Sums of squares for the gap of a 5-state chain with a matrix-product ground state

On an infinite chain with the states |0⟩, |1⟩, |2⟩, |3⟩, |4⟩, Ω has amplitudes ⋯A(s₁)A(s₂)⋯, where
A(0) = [[2,0,0], [0,2,0], [0,0,−1]]
A(1) = [[0,1,0], [0,0,−1], [−1,0,0]]
A(2) = [[1,0,0], [0,−2,0], [0,0,−1]]
A(3) = [[1,0,0], [0,1,0], [0,0,2]]
A(4) = [[0,0,2], [1,0,0], [0,−2,0]]
In H = Σhᵢ, each h projects 2 adjacent sites on the kernel of their density matrix in Ω. Bound the bulk gap Δ.

All bounds are rounded outwards (lower ones down, upper ones up). The percentage width comes from the printed bounds, as does the percentage after “at least”, which is rounded down.

The entries of A(s₁)A(s₂) give the 2-site states that occur in Ω:
(1,1): 4|00⟩ + 2|02⟩ + 2|03⟩ + |14⟩ + 2|20⟩ + |22⟩ + |23⟩ + 2|30⟩ + |32⟩ + |33⟩ − 2|41⟩
(1,2): 2|01⟩ + 2|10⟩ − 2|12⟩ + |13⟩ + |21⟩ + |31⟩ − 4|44⟩
(1,3): 4|04⟩ − |11⟩ + 2|24⟩ + 2|34⟩ − 2|40⟩ − 2|42⟩ + 4|43⟩
(2,1): 2|04⟩ + |11⟩ − 2|24⟩ + |34⟩ + 2|40⟩ + |42⟩ + |43⟩
(2,2): 4|00⟩ − 4|02⟩ + 2|03⟩ + 2|14⟩ − 4|20⟩ + 4|22⟩ − 2|23⟩ + 2|30⟩ − 2|32⟩ + |33⟩ + |41⟩
(2,3): −2|01⟩ + |10⟩ + |12⟩ − 2|13⟩ + 2|21⟩ − |31⟩ + 2|44⟩
(3,1): |01⟩ − 2|10⟩ − |12⟩ − |13⟩ + |21⟩ − 2|31⟩ − 2|44⟩
(3,2): 2|04⟩ − |11⟩ + 2|24⟩ − 4|34⟩ − 4|40⟩ + 4|42⟩ − 2|43⟩
(3,3): |00⟩ + |02⟩ − 2|03⟩ − 2|14⟩ + |20⟩ + |22⟩ − 2|23⟩ − 2|30⟩ − 2|32⟩ + 4|33⟩ + 2|41⟩
They span 9 of 25 dimensions. Products of length 2 span all 3×3 matrices and 3 sites have exactly 9 zero-energy states. So on any longer stretch those differ only by their end indices, and Ω is the infinite chain's only one. The range of h, split into the parts P that it does not mix, is the orthogonal complement, spanned by these vectors:
P₁: |02⟩ − |20⟩; |03⟩ − |30⟩; |23⟩ − |32⟩; |20⟩ + |22⟩ − |33⟩ + |41⟩; |00⟩ − |03⟩ − |20⟩ + |23⟩ − |30⟩ + |32⟩; |00⟩ − |03⟩ − |22⟩ − |23⟩ − |32⟩ − |33⟩ − |41⟩; |00⟩ − 3|14⟩ − |20⟩ − |33⟩ − |41⟩; |00⟩ + |03⟩ − 3|22⟩ − |23⟩ + |30⟩ + 2|41⟩
P₂: 2|12⟩ − |44⟩; |12⟩ + 2|13⟩ + |21⟩ − |31⟩; |01⟩ − |10⟩ + |12⟩ − |13⟩ + |21⟩ + 2|31⟩; 4|01⟩ + 2|10⟩ − |13⟩ − |21⟩ − 2|31⟩ + 2|44⟩
P₃: 2|11⟩ + |24⟩; |24⟩ + 2|34⟩ + |42⟩ − |43⟩; |04⟩ − |24⟩ + |34⟩ − |40⟩ − |42⟩ − 2|43⟩; 2|04⟩ − 2|11⟩ + 3|24⟩ − |34⟩ + 4|40⟩ − |42⟩ − 2|43⟩

The transfer map E(X) = ΣA(s)XA(s)ᵀ is [[6,1,4], [1,9,1], [1,4,6]] on X₁₁,X₂₂,X₃₃ and [[3,−1,2], [−2,2,1], [−1,−4,−1]] on X₁₂,X₂₃,X₃₁ (likewise transposed). From (x − 5)²(x − 11)(x³ − 4x² + 5x − 29)² = 0 its top eigenvalue is λ = 11, with left eigenvector L = diag(2, 7, 3) and right R = diag(1, 1, 1). The next in modulus is 5, so the correlation length is 1.27.

One site has density matrix [[13,0,−7,4,0], [0,4,0,0,0], [−7,0,11,−6,0], [4,0,−6,7,0], [0,0,0,0,9]]/44. A single mode Σₓe^(ikx)(Oₓ − ⟨O⟩)Ω is orthogonal to Ω, so Δ is at most its energy f/S, where f and S are the Fourier sums over all x of ⟨O₀†HOₓ⟩ and of the connected Cₓ = ⟨O₀†Oₓ⟩. Cₓ and S come from unrounded values. The 9 best distinct bounds from the |s⟩⟨t|, with k the best multiple of π/2 or π/3 for each O:
O | ⟨O⟩ | C₀, C₁, C₂ | f | k | S | Δ ≤
|0⟩⟨2| | −7/44 | 435/1936, 115/1936, 0.0340 | 0.2584 − 0.009627 cos k | 0 | 0.4898 | 0.508
|0⟩⟨3| | 1/11 | 73/484, 3/121, 13/1331 | 0.1751 + 0.003408 cos k | 0 | 0.2316 | 0.771
|0⟩⟨4| | 0 | 9/44, −1/121, 32/3993 | 0.2088 − 0.03536 cos k | 0 | 257/1164 | 0.786
|2⟩⟨0| | −7/44 | 523/1936, 115/1936, 0.0340 | 0.3318 − 0.02565 cos k | 0 | 0.5353 | 0.572
|4⟩⟨0| | 0 | 13/44, −1/121, 32/3993 | 0.2566 − 0.06190 cos k | 0 | 0.3117 | 0.625
|4⟩⟨1| | 0 | 1/11, −1/726, −5/726 | 0.08286 − 0.008295 cos k | π/2 | 0.1054 | 0.787
|4⟩⟨2| | 0 | 1/4, 1/726, 17/7986 | 0.212 − 0.0502 cos k | 0 | 941/3492 | 0.601
|4⟩⟨3| | 0 | 7/44, 47/1452, 0.00795 | 0.15176 + 0.011150 cos k | 0 | 0.25219 | 0.646
|4⟩⟨4| | 9/44 | 315/1936, 15/1936, 0.00493 | 0.1951 − 0.07349 cos k | 0 | 0.2006 | 0.607
Optimizing a plane wave of one tensor B that replaces the A's on 1, 2, 3 sites (36, 180, 900 parameters, 8 s) gives Δ ≤ 0.112, 0.0968, 0.0950 at k = 0.

Lower bounds. Let εₘ be the least nonzero level of m consecutive terms with open ends. Terms more than 1 apart commute, so their products are ≥ 0, and ‖h‖ ≤ 1. Squaring the block and adding its translates, as Knabe did, then gives Δ ≥ (mεₘ − 1)/(m − 1), which no length below makes positive. More flexibly, a semidefinite program makes Σᵢⱼhᵢhⱼ/(m − |i − j|) − γΣhᵢ/m + Y⊗1 − 1⊗Y ≥ 0 on the block, where Y acts on the excited states of m − 1 terms, within each class of strings that they connect. Over all translates Y cancels and only distant products are missing, so H² ≥ γH and Δ ≥ γ.
m | largest matrix | εₘ ≥ | unknowns in Y | γ | seconds
2 | 47 | 0.1391 | 56 | fails (≈ −0.54) | 0.1
3 | 219 | 0.1373 | 2322 | 0.0439 | 9

What mattered at m = 3. Each version of that inequality is limited by a worst block state (uncertified), whose products at distance 0, 1, … add up to about the best γ, in units of its energy. With Y = 0 it has 21, 54, 25% of its energy on successive terms, whereas Y forces equal shares.
version | % of its energy in the leading parts of h | products by distance | γ
Y = 0 | P₁: 42, P₂: 36, P₃: 22 | 1.000, −1.286, 0.078 | none
no products beyond distance 1 | P₁: 56, P₂: 23, P₃: 21 | 1.000, −1.308 | none
full | P₁: 39, P₃: 32, P₂: 29 | 1.0000, −1.0503, 0.0942 | 0.0439
The best trial state puts 30, 29, 41% of its energy in P₁, P₂, P₃.

So 0.0439 ≤ Δ ≤ 0.0950, a width of 54% of the upper bound. The level ε₃ exceeds Δ by at least 44%. A ring of 6 sites has gap 0.0864 (uncertified).